Whole electrons as constraints: ketene (H₂CCO) as the C2–O bond stretches, (10e, 9o)

The model geometry is planar C2v, with these bond lengths in Å: C1–C2 1.32; C2–O 1.16; C1–H1, C1–H2 1.09. Angles: C1–C2–O 180°, H1–C1–C2 120°. From there C2–O is set to r = 1.16, 2.3, 2.9 and 3.7 Å, the pieces moving rigidly. At each point H is the Coulomb Hamiltonian of 10 electrons in the 9 active orbitals of a ¹A₁ CASSCF/cc-pVDZ solution, with 6 inner orbitals (5 a₁, 1 b₂) kept full. This finite model is defined by its integrals in double precision, and its lower bounds say nothing about the continuum.

The active orbitals are rotated to diagonalize their Löwdin population on one side of the bond, A (C1, C2, H1 and H2), assigned to A if that exceeds ½, and made natural within each side. At 3.7 Å, A has orbitals 1, 2, 3, 4, 5 and 6 of these (C2v labels):
1 (a₁): σ(C1–C2); C1 2p 39%, C2 2s 38%
2 (b₁): π(C1–C2); C1 2p 51%, C2 2p 49%
3 (a₁): on C2; C2 2p 57%, C2 2s 40%
4 (b₂): C2 2p
5 (b₁): π*(C1–C2); C2 2p 52%, C1 2p 48%
6 (a₁): σ*(C1–C2); C2 2p 28%, C1 2p 27%, C1 2s 22%
7 (b₁): O 2pπ
8 (b₂): O 2p
9 (a₁): O 2p

E(r) is H's lowest singlet eigenvalue, in millihartree (mEh) from −151.883 hartree, and the stretching energy is E(3.7 Å) − E(1.16 Å). Do the density-matrix lower bounds share out fractions of an electron, and what does it buy to forbid that?

Energy bounds are rounded outwards (lower ones down, upper ones up). The gaps and percentages that follow come from the printed numbers.

⟨H⟩ is linear in the one- and two-electron density matrices (the moments), so its minimum under conditions that every state obeys is a lower bound, here certified in interval arithmetic. The minimizing moments are called the optimum. With annihilators a, occupations n = a†a and their total N, ⟨B†B⟩ ≥ 0 for any linear combination B of monomials aa (D), a†a† (Q) or a†a (G). For aaa (T1) or a†aa (T2), the three-electron terms cancel in ⟨B†B + BB†⟩ ≥ 0. The moments are spin-invariant, and obey the sum rules ⟨X(N − 10)⟩ = ⟨XS_z⟩ = 0 for X = 1 or a†a.

A count K, meaning a sum of occupations with integer coefficients, has integer eigenvalues, so ⟨(K − j)(K − j − 1)⟩ ≥ 0 for every whole j. This cut is linear in the moments. It says that if ⟨K⟩ has the fractional part f, then K's variance is at least f(1 − f), where G only asks for 0.

Full CI gives a numerically exact trial state Ψ, and a stretching energy of 308.178 mEh. Each lower bound below is followed by its gap to the trial energy, as a share of that. N_A counts the active electrons on A, and is listed by its mean and variance (rounded and uncertified). A ! marks a variance that no state could have.
r | E ≤ | N_A in Ψ | E ≥ by DQG | its N_A | E ≥ by DQG+T1+T2 | its N_A
1.16 Å | −0.168 | 5.943, 0.748 | −18.56 (6.0%) | 5.948, 0.718 | −0.960 (0.26%) | 5.944, 0.744
2.3 Å | 290.07 | 5.961, 0.107 | 250.6 (13%) | 5.911, 0.102 | 285.23 (1.6%) | 5.927, 0.102
2.9 Å | 306.34 | 6.000, 0.011 | 275.3 (10%) | 5.917, 0.018 ! | 302.92 (1.1%) | 5.958, 0.013 !
3.7 Å | 308.010 | 6.000, 0.001 | 279.9 (9.1%) | 5.915, 0.002 ! | 305.38 (0.85%) | 5.965, 0.001 !
So at 3.7 Å, DQG and DQG+T1+T2 share the charge between the sides as no state or mixture of states could.

At 3.7 Å, Ψ has the leading weights |221100211⟩ 0.917, |201120211⟩ 0.033, |211110211⟩ 0.031, |111111211⟩ 0.0070 (digits are occupations), and the mean occupations 1.98, 1.89, 1.00, 1.00, 0.11, 0.02, 2.00, 1.00, 1.00. The DQG optimum has 1.97, 1.77, 1.20, 0.80, 0.14, 0.03, 2.00, 1.04, 1.05. A search over coefficients 0 and ±1 now adds, at first one at a time, cuts that are violated by over 0.001 (n with no arrow counts both spins). Each line describes the optimum under the cuts above it, only the first few are shown, and a sum marked ≈ was taken before rounding. From DQG, each line's cut is the best of up to six tried, except an opening one for N_A.

From DQG, where E ≥ 279.9:
K = N_A = n₁ + n₂ + n₃ + n₄ + n₅ + n₆ has the mean 5.915 and the variance 0.002, below 0.915×0.085 = 0.078 (in Ψ, 6.000 and 0.001). Imposing ⟨(K − 5)(K − 6)⟩ ≥ 0 gives E ≥ 284.5, with 16% of the gap closed.
K = n₂↑ + n₅↑ + n₈↑ has the mean 1.480 and the variance 0.159, below 0.480×0.520 = 0.250 (in Ψ, 1.500 and 0.263). Imposing ⟨(K − 1)(K − 2)⟩ ≥ 0 gains next to nothing.
K = n₂ + n₄ + n₅ + n₈ − n₉ has the mean 2.842 and the variance 0.052, below 0.842×0.158 = 0.133 (in Ψ, 3.001 and 0.005). Imposing ⟨(K − 2)(K − 3)⟩ ≥ 0 gains next to nothing.
K = n₂↑ + n₅↑ + n₉↑ has the mean 1.479 and the variance 0.194, below 0.479×0.521 = 0.250 (in Ψ, 1.500 and 0.263). Imposing ⟨(K − 1)(K − 2)⟩ ≥ 0 gives E ≥ 284.7, with 17% of the gap closed so far.

From DQG+T1+T2, where E ≥ 305.38:
K = N_A = n₁ + n₂ + n₃ + n₄ + n₅ + n₆ has the mean 5.965 and the variance 0.001, below 0.965×0.035 = 0.034 (in Ψ, 6.000 and 0.001). Imposing ⟨(K − 5)(K − 6)⟩ ≥ 0 gives E ≥ 306.583, with 46% of the gap closed.
K = n₇ + n₈ + n₉ − n₄ has the mean 3.0194 and the variance 0.0180, below 0.0194×0.9806 = 0.0190 (in Ψ, 2.9999 and 0.0007). Imposing ⟨(K − 3)(K − 4)⟩ ≥ 0 gives E ≥ 306.589, with 46% of the gap closed so far.

At 2.3 Å, the orbitals are 1 [σ(C1–C2), a₁], 2 [π(C1–C2), b₁], 3 [on C2, a₁], 4 [C2 2p, b₂], 5 [π*(C1–C2), b₁], 6 [σ*(C1–C2), a₁], 7 [O 2pπ, b₁], 8 [O 2p, b₂] and 9 [O 2p, a₁], with the first 6 on A. Ψ has the leading weights |221100211⟩ 0.752, |222000220⟩ 0.062, |220100212⟩ 0.036, |221000221⟩ 0.031, and the mean occupations 1.98, 1.90, 1.06, 0.90, 0.11, 0.02, 1.99, 1.10, 0.95. The DQG optimum has 1.97, 1.83, 1.22, 0.73, 0.13, 0.03, 1.87, 1.25, 0.97.

From DQG, where E ≥ 250.6:
K = n₁ + n₃ + n₅↓ + n₆ + n₉ has the mean 1.969 + 1.224 + 0.066 + 0.027 + 0.970 ≈ 4.256 and, from its terms' variances and covariances, the variance 0.054 + 0.221 + 0.061 + 0.044 + 0.204 + 2(0.015 − 0.016 − 0.044 − 0.015 − 0.021 − 0.014 − 0.188 + 0.010 + 0.008 + 0.004) ≈ 0.066, below 0.256×0.744 = 0.190 (in Ψ, 4.067 and 0.090). Imposing ⟨(K − 4)(K − 5)⟩ ≥ 0 gives E ≥ 251.2, with 1.5% of the gap closed.
K = n₁↑ + n₇↓ + n₈↓ − n₁↓ − n₂↑ − n₅↑ has the mean 0.583 and the variance 0.198, below 0.583×0.417 = 0.243 (in Ψ, 0.541 and 0.281). Imposing ⟨K(K − 1)⟩ ≥ 0 gives E ≥ 251.5, with 2.3% of the gap closed so far.
K = n₃ + n₆↑ + n₉ has the mean 2.215 and the variance 0.092, below 0.215×0.785 = 0.169 (in Ψ, 2.025 and 0.051). Imposing ⟨(K − 2)(K − 3)⟩ ≥ 0 gives E ≥ 252.0, with 3.5% of the gap closed so far.
K = n₃ + n₇ + n₈ + n₉ − n₁↓ has the mean 4.348 and the variance 0.187, below 0.348×0.652 = 0.227 (in Ψ, 4.112 and 0.124). Imposing ⟨(K − 4)(K − 5)⟩ ≥ 0 gives E ≥ 252.4, with 4.6% of the gap closed so far.

From DQG+T1+T2, where E ≥ 285.23:
K = n₃ + n₇ + n₈ + n₉ has the mean 5.1618 and the variance 0.1266, below 0.1618×0.8382 = 0.1356 (in Ψ, 5.1023 and 0.1101). Imposing ⟨(K − 5)(K − 6)⟩ ≥ 0 gives E ≥ 285.28, with 1.0% of the gap closed.

The lower bounds after up to 113 such cuts each (at most 12 a round), with the share of each gap that the cut for N_A alone closes, and that all of them close (– if the search found none violated by over 0.001 at the start, or there was no gap):
r | DQG and cuts | N_A alone | all cuts | DQG+T1+T2 and cuts | N_A alone | all cuts
1.16 Å | −18.37 (5.9%) | – | 1.0% | −0.960 (0.26%) | – | –
2.3 Å | 253.1 (12%) | – | 6.3% | 285.28 (1.6%) | – | 1.0%
2.9 Å | 280.2 (8.5%) | 6.8% (E ≥ 277.4) | 16% | 303.77 (0.83%) | 18% (E ≥ 303.53) | 25%
3.7 Å | 286.5 (7.0%) | 16% (E ≥ 284.5) | 23% | 306.589 (0.46%) | 46% (E ≥ 306.583) | 46%

At 3.7 Å, DQG with cuts (15 s, the whole search included) is still looser than DQG+T1+T2 without (6.2 s). In this orbital space the stretching energy is at least 279.9 − (−0.168) = 280.068 mEh by DQG, and at least 306.589 − (−0.168) = 306.757 by DQG+T1+T2 and cuts.